Sums of squares for the gap of a qutrit chain with a matrix-product ground state

On an infinite chain with the states |0⟩, |1⟩, |2⟩, Ω has amplitudes ⋯A(s₁)A(s₂)⋯, where
A(0) = [[2,1], [2,0]]
A(1) = [[1,0], [1,1]]
A(2) = [[0,1], [0,1]]
In H = Σhᵢ, each h projects 2 adjacent sites on the kernel of their density matrix in Ω. Bound the bulk gap Δ.

All bounds are rounded outwards (lower ones down, upper ones up). The percentage width comes from the printed bounds, as does the percentage after “at least”, which is rounded down.

The entries of A(s₁)A(s₂) give the 2-site states that occur in Ω:
(1,1): 6|00⟩ + 3|01⟩ + 2|10⟩ + |11⟩ + 2|20⟩ + |21⟩
(1,2): 2|00⟩ + |01⟩ + 3|02⟩ + |10⟩ + |12⟩ + |21⟩ + |22⟩
(2,1): 4|00⟩ + 2|01⟩ + 4|10⟩ + 2|11⟩ + 2|20⟩ + |21⟩
(2,2): 2|00⟩ + 2|02⟩ + |10⟩ + |11⟩ + 2|12⟩ + |21⟩ + |22⟩
They span 4 of 9 dimensions. Products of length 2 span all 2×2 matrices and 3 sites have exactly 4 zero-energy states. So on any longer stretch those differ only by their end indices, and Ω is the infinite chain's only one. The range of h is the orthogonal complement, spanned by these orthogonal vectors (squared norms in brackets):
φ₁ = |01⟩ + |11⟩ − 2|20⟩ − |22⟩ (7)
φ₂ = |00⟩ − |01⟩ + |10⟩ − |11⟩ − |20⟩ − 2|21⟩ (9)
φ₃ = |00⟩ − 2|01⟩ − 2|12⟩ − |20⟩ + 2|21⟩ (14)
φ₄ = |00⟩ − 2|01⟩ + 5|02⟩ − 4|10⟩ + 8|11⟩ − 5|12⟩ + 3|20⟩ − 6|21⟩ (180)
φ₅ = |00⟩ − 6|01⟩ + 7|02⟩ − 4|11⟩ + 5|12⟩ + 7|20⟩ + 2|21⟩ − 24|22⟩ (756)

The transfer map E(X) = ΣA(s)XA(s)ᵀ is [[5,2,2,2], [5,1,2,1], [5,2,1,1], [5,1,1,2]] on X₁₁,X₁₂,X₂₁,X₂₂. From (x + 1)²(x − 1)(x − 10) = 0 its top eigenvalue is λ = 10, with left eigenvector L = [[3,1], [1,1]] and right R = [[6,5], [5,5]]. The next in modulus is 1, so the correlation length is 0.434.

Upper bound. Superpose, with phases zˣ = e^(ikx), the states in which site x has B in place of A, where B(0) = 4e₂₁ + 2e₂₂, B(1) = e₁₁, B(2) = e₂₂ in matrix units eᵢⱼ. A term of H feels only the copies with B under it, and each φ contributes:
φ | N = ⟨φ|BA + zAB⟩ | tr(N†LNR)/‖φ‖²
φ₁ | (1−5z)e₁₁ − 5ze₁₂ + (2−5z)e₂₁ + (1−5z)e₂₂ | 3251/7 − (1080/7) cos k
φ₂ | (1−3z)e₁₁ + e₁₂ + (2−3z)e₂₁ | 455/9 − (136/3) cos k
φ₃ | −4ze₁₁ − 2e₁₂ − 8ze₂₁ + (2−4z)e₂₂ | 828/7 + (80/7) cos k
φ₄ | 20ze₁₁ + (−9+13z)e₁₂ + (24−7z)e₂₂ | 3481/36 − (34/3) cos k
φ₅ | (−4+16z)e₁₁ + (5−z)e₁₂ + (−8+12z)e₂₁ + (12−5z)e₂₂ | 6277/756 + (118/189) cos k
The sum 738.3 − (37592/189) cos k, over λ²tr(LR) = 3300, is the energy per site: 0.2840 at k = π. Less their component 41/66 along Ω, copies 0,1,2,3 sites apart overlap by 0.278, −0.0783, 0.00622, −0.000783, and the Fourier sum of all overlaps is the squared norm per site, 0.4485. So Δ ≤ 0.634. The single mode Σₓe^(ikx)(Oₓ − ⟨O⟩)Ω with O = |0⟩⟨2| and k = π gives 0.749. Optimizing B on 1, 2, 3, 4, 5 sites (8, 24, 72, 216, 648 parameters, 1 s) gives Δ ≤ 0.631, 0.6162, 0.61542, 0.61536, 0.61536 at k = π.

A short certificate, checked exactly, is M = 0.3{h₁,h₂} + 0.7{h₂,h₃} + {h₁,h₃} + 0.13h₁ + 0.4h₂ + 0.3h₃ ≥ 0, with h² = h. The anticommutators have total weight 1 at each distance up to 2, as in H², and farther terms commute and have products ≥ 0. So the translates of M add up to at most H² − 0.17H, and Δ ≥ 0.17.

Lower bounds. Let εₘ be the least nonzero level of m consecutive terms with open ends. Terms more than 1 apart commute, so their products are ≥ 0, and ‖h‖ ≤ 1. Squaring the block and adding its translates, as Knabe did, then gives Δ ≥ (mεₘ − 1)/(m − 1). Gosset and Mozgunov's weights j(m + 1 − j) on the terms give (25/21)(ε₄ − 1/5) at m = 4. More flexibly, a semidefinite program makes Σᵢⱼhᵢhⱼ/(m − |i − j|) − γΣhᵢ/m + Y⊗1 − 1⊗Y ≥ 0 on the block, where Y acts on the excited states of m − 1 terms, within each class of strings that they connect. Over all translates Y cancels and only distant products are missing, so H² ≥ γH and Δ ≥ γ.
m | largest matrix | εₘ ≥ | Knabe | Gosset–Mozgunov | unknowns in Y | γ | seconds
2 | 27 | 0.2762 | none | none | 15 | 0.340 | 0.01
3 | 81 | 0.2739 | none | none | 276 | 0.570 | 0.09
4 | 243 | 0.2754 | 0.0338 | 0.0897 | 3003 | 0.61471 | 7

What mattered at m = 3. Each version of that inequality is limited by a worst block state (uncertified), whose products at distance 0, 1, … add up to about the best γ, in units of its energy. With Y = 0 it has 49, 50, 1% of its energy on successive terms, whereas Y forces equal shares.
version | products by distance | γ
Y = 0 | 1.000, −1.089, 0.0001 | none
no products beyond distance 1 | 1.000, −0.598 | 0.401
full | 1.000, −0.487, 0.058 | 0.570

So 0.61471 ≤ Δ ≤ 0.61536, a width of 0.11% of the upper bound. The level ε₄ ≤ 0.2755, with 50, 50, <1, <1% of its energy on successive terms, lies at least 55% below Δ: the ends put it inside the bulk gap. A ring of 9 sites has gap 0.617 (uncertified), but these bounds are for the infinite chain.